Weighted clusters for the spin-1/2 XXZ model on the CdSO₄ net, J = (1, 1), Δ = −0.5

Spins 1/2 sit on the infinite CdSO₄ net (layers of parallel chains, stacked crosswise). Its 3D cell has two sites (A1, A2), and A1(1,0,0) is A1 shifted by (1,0,0) cells. Each cell's four bonds form two symmetry classes:
class 1, J₁ = 1: A1–A1(1,0,0), A2–A2(0,1,0) (making chains)
class 2, J₂ = 1: A1–A2, A1–A2(0,0,1) (making chains)
H = Σ J (SˣᵢSˣⱼ + SʸᵢSʸⱼ + Δ SᶻᵢSᶻⱼ) counts each bond once, with Δ = −0.5 and ħ = 1. Bound the ground-state energy per site, e.

Bounds are rounded outwards (lower ones down, upper ones up), and a tiny safety margin can shift even round values. Unless stated otherwise, gaps and percentages come from the printed numbers.

Let t₁, t₂ be the means of ⟨SˣSˣ + SʸSʸ⟩ over each class and z₁, z₂ those of ⟨SᶻSᶻ⟩ over each class. Then e = t₁ + t₂ − 0.5 z₁ − 0.5 z₂. One bond splits by its total Sᶻ, with levels −0.375, 0.625, −0.125. Term by term, e ≥ −2 × 0.375 = −0.7500.

Any state bounds e from above. These repeat a unit along the given cell vectors, perhaps with commuting or disjoint gates on top, so that interval arithmetic can evaluate them on the infinite lattice.
optimized unit | repeated by | e ≤
four unentangled spins | (1,1,0) (1,−1,0) (0,0,1) | −0.5 + 10⁻⁶
four spins with 8 commuting gates exp(−iθSᶻSᶻ), one a bond, in local axes | (1,1,0) (1,−1,0) (0,0,1) | −0.5102
one 16-site cluster | (2,0,0) (0,2,1) (0,2,−1) | −0.5070
one 16-site cluster joined by four 4-site gates | (2,0,0) (0,2,1) (0,2,−1) | −0.5104

For Anderson's cluster bound, spread one cell's total couplings, 2 for t₁, 2 for t₂, −1 for z₁ and −1 for z₂, over the matching terms in a cluster, to make an operator W. Averaged over its symmetry copies, ⟨W⟩ = 2e in the ground state, so e ≥ λ/2 for its lowest eigenvalue λ. The weights can be tuned, and other terms added with weights that cancel over equivalent places, since neither changes that average. These are six of 44 clusters tried with tuned weights, each the best trade-off of bound and simplicity in its size range, except V, picked as a weaker contrast:
I, A1 with its four neighbours: A1, A1(1,0,0), A1(−1,0,0), A2, A2(0,0,1)
II, A1 with its four neighbours and two further sites: A1, A1(−1,0,0), A1(1,0,0), A2, A2(0,0,1), A2(−1,0,0), A2(−1,0,1)
III, a class-2 bond with its six neighbours and one further site: A1, A2, A1(−1,0,0), A1(1,0,0), A2(0,1,0), A2(0,−1,0), A1(0,0,−1), A2(0,0,1), A2(−1,0,0)
IV, A1 with its four neighbours and seven further sites: A1, A1(−1,0,0), A1(1,0,0), A2, A2(0,0,1), A1(−2,0,0), A2(−1,0,0), A2(−1,0,1), A2(0,1,0), A2(0,−1,0), A2(0,1,1), A2(0,−1,1)
V, a class-1 bond with its six neighbours and four further sites: A1, A1(1,0,0), A1(−1,0,0), A1(2,0,0), A1(−2,0,0), A1(3,0,0), A1(−3,0,0), A1(4,0,0), A2, A2(1,0,0), A2(0,0,1), A2(1,0,1)
VI, A1 with its four neighbours and nine further sites: A1, A1(−1,0,0), A1(1,0,0), A2, A2(0,0,1), A1(−2,0,0), A2(−1,0,0), A2(−1,0,1), A2(0,1,0), A2(0,−1,0), A2(0,1,1), A2(0,−1,1), A2(1,0,0), A2(1,0,1)

The table has certified lower bounds on e, with the number of free weights in brackets. The gap is from a row's best bound to the best trial state's energy, relative to that energy's magnitude, 0.5104.
cluster | sites | bonds by class | equal weights | tuned weights | added pair terms | added four-site terms | gap | seconds
I | 5 | 2+2 | −0.5531 | none free | none free | none free | 8.4% | <0.1
II | 7 | 2+4 | −0.5454 | −0.5430 (4) | −0.5402 (10) | −0.5401 (53) | 5.8% | 0.4
III | 9 | 4+4 | −0.5457 | −0.5355 (10) | −0.5335 (34) | not run | 4.5% | 0.9
IV | 12 | 7+4 | −0.5415 | −0.5315 (8) | −0.5288 (28) | not run | 3.6% | 3
V | 12 | 7+4 | −0.5530 | −0.5348 (6) | −0.5315 (24) | not run | 4.1% | 3
VI | 14 | 7+6 | −0.5420 | −0.5291 (10) | −0.5266 (44) | not run | 3.2% | 19
On VI, tuned weights close 41% of the gap from −0.5420 and added pair terms 7.9%.

Number the sites of IV from 1 to 12. Each row's terms share its weight evenly.
for | terms | equal weight | mean in a ground state of that W | tuned weight
t₁ | 1–2 | 2/7 | −0.225 | 1.34
t₁ | 1–3 | 2/7 | −0.292 | 0.08
t₁ | 2–6 | 2/7 | −0.295 | 0.13
t₁ | 4–9, 4–10, 5–11, 5–12 | 8/7 | −0.310 | 0.45
t₂ | 1–4, 1–5 | 1 | −0.283 | 1.68
t₂ | 2–7, 2–8 | 1 | −0.321 | 0.32
z₁ | 1–2 | −1/7 | −0.013 | −1.08
z₁ | 1–3 | −1/7 | −0.043 | 0.16
z₁ | 2–6 | −1/7 | −0.047 | 0.03
z₁ | 4–9, 4–10, 5–11, 5–12 | −4/7 | −0.061 | −0.11
z₂ | 1–4, 1–5 | −0.5 | −0.043 | −1.08
z₂ | 2–7, 2–8 | −0.5 | −0.072 | 0.08
Equal weights let t₁ be −0.310 on 4–9 but −0.225 on the equivalent 1–2. Tuning gives these two terms the weights 0.11 and 1.3, and both means become −0.280 in a mixture of the tuned W's lowest states. For total Sᶻ = 0, 1, 2, 3, 4, W's lowest levels are −1.0628, −1.0564, −1.0361, −0.9975, −0.9260, and no other sector goes below the least of them. With these rounded weights, interval Cholesky factorization proves W ≥ −1.0629, so e ≥ −0.5315.

That optimum still tells apart operators that the lattice makes equivalent. Added terms equalize the sets (a), (b) and (c) in turn, each the best of up to four tried, using six of the 20 further free weights.
set | added terms | mean just before its turn | weight
(a) | SˣSˣ + SʸSʸ on 1–7, 1–8 | 0.264 | −0.02
(a) | SˣSˣ + SʸSʸ on 1–9, 1–10, 1–11, 1–12 | 0.253 | −0.31
(a) | SˣSˣ + SʸSʸ on 2–4, 2–5 | 0.267 | 0.03
(a) | SˣSˣ + SʸSʸ on 3–4, 3–5 | 0.268 | 0.32
(a) | SˣSˣ + SʸSʸ on 6–7, 6–8 | 0.277 | −0.02
(b) | Sᶻ₂Sᶻ₉, Sᶻ₂Sᶻ₁₀, Sᶻ₂Sᶻ₁₁, Sᶻ₂Sᶻ₁₂ | −0.012 | 0.26
(b) | Sᶻ₃Sᶻ₉, Sᶻ₃Sᶻ₁₀, Sᶻ₃Sᶻ₁₁, Sᶻ₃Sᶻ₁₂ | −0.022 | −0.26
(c) | SˣSˣ + SʸSʸ on 3–7, 3–8 | −0.282 | −0.08
(c) | SˣSˣ + SʸSʸ on 4–6, 5–6 | −0.262 | 0.08
The twelve earlier weights are now 1.09, 0.91, −0.03, 0.03, 1.72, 0.28, −0.68, −0.69, 0.2, 0.17, −1.06, 0.06. With this rounding, W ≥ −1.0584, so e ≥ −0.5292, a gain of 0.0023. With unrounded weights, the three steps bring 75%, 6% and 19% of the gain. The table's −0.5288 comes from a separate certificate, with all 28 free weights tuned to seven decimals.

The best lower bound is the table's entry for VI with added pair terms, whose certificate isn't printed. So −0.5266 ≤ e ≤ −0.5104, which is 0.0104 to 0.0266 below the unentangled state's −0.5. Quantum Monte Carlo on 1200 sites at temperature 1/40 gives an uncertified −0.5125 ± 0.0002, 87% of the way from the lower bound to the upper.
uncertified mean | optimum of cluster VI | best trial state | difference × coefficient in e
t₁ | −0.2773 | −0.2662 | 0.0111
t₂ | −0.2829 | −0.2644 | 0.0185
z₁ | −0.0319 | −0.0212 | −0.0054
z₂ | −0.0354 | −0.0191 | −0.0082
The last column adds up to 0.0160, which differs from cluster VI's gap of 0.0162 owing to rounding.

Retuning cluster IV, without added terms, at other values of Δ gives these bounds, beside its uncertified means:
Δ | e ≥ | t₁ | t₂ | z₁ | z₂
−1.1 | −0.5501 | 0.00 | 0.00 | 0.25 | 0.25
−0.9 | −0.5050 | −0.28 | −0.28 | −0.03 | −0.03
−0.7 | −0.5169 | −0.28 | −0.29 | −0.03 | −0.04
−0.3 | −0.5484 | −0.28 | −0.30 | −0.04 | −0.05
−0.1 | −0.5677 | −0.28 | −0.30 | −0.04 | −0.06
0.3 | −0.6132 | −0.28 | −0.30 | −0.06 | −0.07
Used as a trial state at another Δ, the original ground state has energy e + (z₁ + z₂)(Δ + 0.5), which can't be below that row's bound. Since e ≤ −0.5104, Δ = 0.3 gives z₁ + z₂ ≥ (−0.6132 + 0.5104)/0.8 ≥ −0.129 and Δ = −0.9 gives z₁ + z₂ ≤ (−0.5050 + 0.5104)/(−0.4) ≤ −0.013.